Sobolev-type inequalities for a Coulomb-plus-quadratic potential in two dimensions

(a) A particle in two dimensions has H = −∇² + V with V = r²/4 − 4/r (ħ²/2m = 1). E₀ is its lowest energy with angular momentum ℓ = 1. Bound E₀ from below by integrals over the classically allowed region.
(b) As in (a), with ℓ = 2.
(c) As in (a), with ℓ = 3.

Bounds are rounded outwards (lower ones down, upper ones up), and integrals are rounded up. Gaps and percentages come from the rounded numbers as printed.

(a) Writing ψ = re^(iθ)f(r) makes f a radial function in 4 dimensions, with ∇²f = f″ + 3f′/r and weight r³.

On the line, a well −v binds with energy at most κ², where κ^(2p − 1) = Cₚ∫vᵖ, C₁ = 1/2, C₂ = 3/16 and C₃ = 5/36 (Keller's sharp form of Sobolev's inequality). In the variable ln r, H ≥ μ says that the well r²(μ − V) binds with κ ≤ 1. V increases, so for μ = V(R) it is enough that Cₚ∫r^(2p − 1)(μ − V)ᵖ dr over (0, R) is at most 1.

With r = Rs, μ − V = a(1 − s²) + b(1/s − 1), where a = R²/4 and b = 4/R. Let Iₚ = ∫r^(2p − 1)(μ − V)ᵖ over (0, R).

I₁ = R²(a/4 + b/2) = R⁴/16 + 2R. At R = 0.95, with each term rounded up, that is at most 0.051 + 1.9 = 1.951, within the allowed 2, so E₀ ≥ (1/4)·0.95² − 4/0.95 > −3.9850.

I₂ = R⁴(a²/24 + ab/10 + b²/12) = R⁸/384 + R⁵/10 + 4R²/3. At R = 1.68, with each term rounded up, that is at most 0.166 + 1.339 + 3.764 = 5.269, within the allowed 16/3, so E₀ ≥ (1/4)·1.68² − 4/1.68 > −1.6754.

I₃ = R⁶(a³/120 + 11a²b/420 + 9ab²/280 + b³/60) = R¹²/7680 + 11R⁹/1680 + 9R⁶/70 + 16R³/15. At R = 1.6, with each term rounded up, that is at most 0.037 + 0.45 + 2.158 + 4.37 = 7.015, within the allowed 36/5, so E₀ ≥ (1/4)·1.6² − 4/1.6 = −93/50 = −1.86.

Upper bound. The mean energy of any trial state is at least E₀. The state f = e^(−ar) has ⟨rⁿ⁺¹⟩/⟨rⁿ⟩ = (n + 4)/(2a), and kinetic energy a². So ⟨H⟩ = a² + 5/(4a²) − 8a/3, which has a minimum near a = 1.62, and a = 5/3 gives E₀ ≤ 25/9 + 9/20 − 40/9 = −73/60 < −1.2166.

A more flexible state does better. Take f = (1 + 3r/4)φ with φ = e^(−2r), so that f′/φ = −3r/2 − 5/4. Averaging over the normalized φ², ⟨rⁿ⁺¹⟩/⟨rⁿ⟩ = (n + 4)/4, so ⟨1/r⟩ = 4/3, ⟨r⟩ = 1, ⟨r²⟩ = 5/4, ⟨r³⟩ = 15/8 and ⟨r⁴⟩ = 105/32. Then
  norm = ⟨9r²/16 + 3r/2 + 1⟩ = 45/64 + 3/2 + 1 = 205/64
  kinetic = ⟨9r²/4 + 15r/4 + 25/16⟩ = 45/16 + 15/4 + 25/16 = 65/8
  potential = ⟨9r⁴/64 + 3r³/8 + r²/4 − 9r/4 − 6 − 4/r⟩ = 945/2048 + 45/64 + 5/16 − 9/4 − 6 − 16/3 = −74381/6144
and E₀ ≤ (65/8 − 74381/6144)/(205/64) < −1.2429.

So −1.6754 ≤ E₀ ≤ −1.2429, a gap of 17% of the kinetic energy (2.56). Numerically (uncertified) E₀ ≈ −1.25165. On the same scale the lower bounds −3.9850, −1.6754 and −1.8600 miss it by 107%, 17% and 24%, and the upper bounds −1.2166 and −1.2429 by 1.4% and 0.34%.

(b) Writing ψ = r²e^(2iθ)f(r) makes f a radial function in 6 dimensions, with ∇²f = f″ + 5f′/r and weight r⁵.

In the variable ln r, H ≥ μ says that the well r²(μ − V) binds with κ ≤ 2. V increases, so for μ = V(R) it is enough that Cₚ∫r^(2p − 1)(μ − V)ᵖ dr over (0, R) is at most 2^(2p − 1).

With r = Rs, μ − V = a(1 − s²) + b(1/s − 1), where a = R²/4 and b = 4/R.

I₁ = R²(a/4 + b/2) = R⁴/16 + 2R. At R = 1.7, with each term rounded up, that is at most 0.523 + 3.4 = 3.923, within the allowed 4, so E₀ ≥ (1/4)·1.7² − 4/1.7 = −11087/6800 > −1.631.

I₂ = R⁴(a²/24 + ab/10 + b²/12) = R⁸/384 + R⁵/10 + 4R²/3. At R = 2.87, with each term rounded up, that is at most 11.99 + 19.48 + 10.99 = 42.46, within the allowed 128/3, so E₀ ≥ (1/4)·2.87² − 4/2.87 > 0.665.

I₃ = R⁶(a³/120 + 11a²b/420 + 9ab²/280 + b³/60) = R¹²/7680 + 11R⁹/1680 + 9R⁶/70 + 16R³/15. At R = 2.87, with each term rounded up, that is at most 40.7 + 86.6 + 71.9 + 25.3 = 224.5, within the allowed 1152/5, so E₀ ≥ (1/4)·2.87² − 4/2.87 > 0.665.

Upper bound. The state f = e^(−a²r²/2) has ⟨rⁿ⁺²⟩/⟨rⁿ⟩ = (n + 6)/(2a²) and ⟨r⟩ = 15√π/(16a), and kinetic energy 3a². So ⟨H⟩ = 3a² + 3/(4a²) − 3√π·a/2, which has a minimum near a = 0.850, and a = 5/6 gives E₀ ≤ 25/12 + 27/25 − 5√π/4 = 949/300 − 5√π/4 < 0.948.

So 0.665 ≤ E₀ ≤ 0.948, a gap of 13% of the kinetic energy (2.21). Numerically (uncertified) E₀ ≈ 0.9072. On the same scale the lower bounds −1.631, 0.665 and 0.665 miss it by 115%, 11% and 11%, and the upper by 1.8%.

(c) Writing ψ = r³e^(3iθ)f(r) makes f a radial function in 8 dimensions, with ∇²f = f″ + 7f′/r and weight r⁷.

In the variable ln r, H ≥ μ says that the well r²(μ − V) binds with κ ≤ 3. V increases, so for μ = V(R) it is enough that Cₚ∫r^(2p − 1)(μ − V)ᵖ dr over (0, R) is at most 3^(2p − 1).

With r = Rs, μ − V = a(1 − s²) + b(1/s − 1), where a = R²/4 and b = 4/R.

I₁ = R²(a/4 + b/2) = R⁴/16 + 2R. At R = 2.2, with each term rounded up, that is at most 1.465 + 4.4 = 5.865, within the allowed 6, so E₀ ≥ (1/4)·2.2² − 4/2.2 = −669/1100 > −0.609.

I₂ = R⁴(a²/24 + ab/10 + b²/12) = R⁸/384 + R⁵/10 + 4R²/3. At R = 3.55, with each term rounded up, that is at most 65.7 + 56.4 + 16.9 = 139, within the allowed 144, so E₀ ≥ (1/4)·3.55² − 4/3.55 > 2.023.

I₃ = R⁶(a³/120 + 11a²b/420 + 9ab²/280 + b³/60) = R¹²/7680 + 11R⁹/1680 + 9R⁶/70 + 16R³/15. At R = 3.63, with each term rounded up, that is at most 682 + 717 + 295 + 52 = 1746, within the allowed 8748/5, so E₀ ≥ (1/4)·3.63² − 4/3.63 > 2.192.

Upper bound. The state f = e^(−a²r²/2) has ⟨rⁿ⁺²⟩/⟨rⁿ⟩ = (n + 8)/(2a²) and ⟨r⟩ = 35√π/(32a), and kinetic energy 4a². So ⟨H⟩ = 4a² + 1/a² − 5√π·a/4, which has a minimum near a = 0.788, and a = 4/5 gives E₀ ≤ 64/25 + 25/16 − √π = 1649/400 − √π < 2.351.

So 2.192 ≤ E₀ ≤ 2.351, a gap of 6.4% of the kinetic energy (2.50). Numerically (uncertified) E₀ ≈ 2.3348. On the same scale the lower bounds −0.609, 2.023 and 2.192 miss it by 118%, 12% and 5.7%, and the upper by 0.65%.